Delsarte–Yudin bounds for 35 particles on the sphere S³ with the exponential repulsion exp(−2r)

N = 35 classical particles lie on the unit sphere in ℝ⁴, and r is the chord between two. The energy E sums exp(−2r) over all 595 pairs, and E₀ is its minimum.

Bounds are rounded outwards (lower ones down, upper ones up). Gaps come from the printed bounds.

Write exp(−2r) as f(t), with t = x·y = 1 − r²/2. The zonal polynomials of S³ are P₁ = t, P₂ = (4t² − 1)/3, P₃ = 2t³ − t, P₄ = (16t⁴ − 12t² + 1)/5, P₅ = (16t⁵ − 16t³ + 3t)/3, P₆ = (64t⁶ − 80t⁴ + 24t² − 1)/7, P₇ = 16t⁷ − 24t⁵ + 10t³ − t, … By the addition theorem, each structure factor S_k = 1 + (2/35) Σ_pairs P_k(t) is a sum of squares. For h = Σ c_k P_k,
E = 612.5 c₀ − 17.5 h(1) + Σ_pairs (f − h) + 17.5 Σ_(k≥1) c_k S_k,
so E₀ ≥ 612.5 c₀ − 17.5 h(1) if h ≤ f and c₁, c₂, … ≥ 0.

Where should h touch f? The uniform moments are ⟨t^j⟩ = 0, 1/4, 0, 1/8, 0, 5/64, 0, … If S₁ to S_m vanished, a particle's 34 partners would have Σ t^j = 35⟨t^j⟩ − 1 = −1, 31/4, −1, 27/8, −1, 111/64, −1, … up to j = m. Rule m, the Gauss or Radau quadrature for these sums, puts w partners at each root t of a polynomial. As f's derivatives are nonnegative, its Hermite interpolant there is an h ≤ f. Each has c_k ≥ 0, and proves E₀ ≥ 17.5 Σ w f. The last column is the rule's own 1 + Σ w P_(m+1)(t), which no real configuration can make negative. All entries are calculated from the unrounded t and w.
m | polynomial | t (w) | f(t) | lower bound | S_(m+1)
1 | 34t + 1 | −1/34 (34) | 0.05671 | 33.7 | −10
2 | (t + 1)(44t − 9) | −1 (6.6), 0.205 (27.4) | 0.01832, 0.08025 | 40.59 | −11
3 | 40t² + 4t − 9 | −0.527 (16.27), 0.427 (17.73) | 0.03035, 0.1175 | 45.11 | −4.9
4 | (t + 1)(54t² − 10t − 9) | −1 (2.23), −0.326 (17.93), 0.511 (13.84) | 0.01832, 0.03850, 0.1384 | 46.319 | −4.3
5 | 42t³ + 12t² − 17t − 2 | −0.744 (7.27), −0.112 (15.88), 0.570 (10.85) | 0.02387, 0.05064, 0.1566 | 46.848 | −1.2
6 | (t + 1)(48t³ + 6t² − 18t − 1) | −1 (0.7), −0.652 (8.35), −0.055 (14.71), 0.581 (10.23) | 0.01832, 0.02639, 0.05474, 0.1605 | 46.9115 | 1.8
At m = 7, 16t⁴ + 32t³ − 12t − 1 has a root outside (−1, 1). Rule 6 has S₈ = 5.4, S₉ = −1.4, S₁₀ = −0.43, S₁₁ = 0.81, S₁₂ = 1.5.

For an explicit h of degree 6, round the nodes to −1, −0.7, −0.7, −0.1, −0.1, 0.6, 0.6 (doubled where h is tangent). Calculated unrounded and shown to 7 decimals, f's divided differences are
order 0: 0.0183156, 0.0250266, 0.0250266, 0.0514842, 0.0514842, 0.1671516, 0.1671516
order 1: 0.0223697, 0.0271451, 0.0440962, 0.0694213, 0.165239, 0.3737622
order 2: 0.015918, 0.0282517, 0.0422087, 0.1368824, 0.2978903
order 3: 0.0137042, 0.0232615, 0.0728259, 0.2300114
order 4: 0.0106193, 0.0381265, 0.1209119
order 5: 0.017192, 0.0636811
order 6: 0.0290557
h = 0.0183156 + 0.0223697(t + 1) + 0.015918(t + 1)(t + 0.7) + 0.0137042(t + 1)(t + 0.7)² + 0.0106193(t + 1)(t + 0.7)²(t + 0.1) + 0.017192(t + 1)(t + 0.7)²(t + 0.1)² + 0.0290557(t + 1)(t + 0.7)²(t + 0.1)²(t − 0.6)
= 0.0590622 + 0.0826558t + 0.0746083t² + 0.0655955t³ + 0.0791441t⁴ + 0.0753033t⁵ + 0.0290557t⁶
= 0.0898772 + 0.1389858 P₁ + 0.1127327 P₂ + 0.0704494 P₃ + 0.0360824 P₄ + 0.0141194 P₅ + 0.003178 P₆.
Here f − h = (t + 1)(t + 0.7)²(t + 0.1)²(t − 0.6)² f⁽⁷⁾(ξ)/5040 ≥ 0, h(1) = 0.4654249 and E₀ ≥ 46.904.

Rule 6 violates S₉ ≥ 0. Linear programs go further, with h ≤ f proved in interval arithmetic.
degree | k > 6 held at S_k ≈ 0 | nearest shells t (w) with w ≥ 0.01, uncertified | lower bound | next S_k ≤ −0.002 (k ≤ 22) | seconds
9 | 9 | −0.622 (8.1), −0.047 (14.43), 0.582 (10.18) | 46.9150 | S₁₀ = −1.8 | 0.05
10 | 9, 10 | −0.423 (4.97), −0.019 (12.97), 0.585 (10.04) | 46.9217 | S₁₁ = −0.85 | 0.04
11 | 9, 10, 11 | −0.298 (5.46), 0.006 (11.25), 0.586 (9.96) | 46.9245 | S₁₈ = −0.30 | 0.05
18 | 9, 10, 11, 18 | −0.291 (5.5), 0.008 (11.14), 0.586 (9.96) | 46.9246 | – | 0.06

The best of 1000 numerical descents has, numerically, 18 kinds of site, with t from −0.866 to 0.649. Its verified energy gives 46.9246 ≤ E₀ ≤ 46.9779. Random positions average 55.613, so the correlation energy (the amount that the upper bound saves) is 8.635. Relative to the correlation energy, the gap is 154% at degree 1, 74% at 2, 22% at 3, 7.6% at 4, 1.5% at 5, 0.77% at 6, 0.73% at 9, 0.65% at 10, 0.62% at 11 and 0.62% at 18.

Of the remaining gap of 0.0533, Σ (f − h) supplies 53.7% (all shares are uncertified, and from unrounded values). Here the trial's pairs are assigned to the relaxed optimum's nearest shell in t:
r | partners, relaxed | partners, trial | share of gap
0.910 | 9.96 | 10.11 | 43.7%
1.409 | 11.1 | 9.6 | 8.0%
1.607 | 5.50 | 7.94 | 0.1%
1.837 | 6.54 | 4.46 | 0.7%
1.969 | 0.71 | 1.89 | 1.2%
2.000 | 0.16 | 0 | 0%
The S_k supply 46.3%, with 2.1% from those that the next table leaves out. Forbidding P_k at degree 18 adds the last column to the relative gap. A 0 means zero within the solvers' tolerance.
k | c_k | relaxed S_k | trial S_k | share of gap | loss
1 | 0.139 | 0 | 1.4×10⁻⁸ | under 0.1% | 356%
2 | 0.112 | 0 | 6.1×10⁻⁶ | under 0.1% | 132%
4 | 0.0354 | 0 | 0.00037 | 0.4% | 19%
5 | 0.0140 | 0 | 0.025 | 11.5% | 6.1%
6 | 0.00342 | 0 | 0.059 | 6.7% | 0.41%
7 | 0 | 2.4 | 3.3 | 0% | 0
8 | 0 | 3.8 | 1.8 | 0% | 0
9 | 0.000552 | 0 | 0.62 | 11.2% | 0.074%
10 | 0.000576 | 0 | 0.76 | 14.4% | 0.099%

No slack term can exceed the gap, so a ground state has every r ≥ 0.45 (by interval bounds on the last f − h; the trial's least is 0.838) and S₁ ≤ 0.0533/(17.5c₁) ≤ 0.022, or |Σx| ≤ 0.88.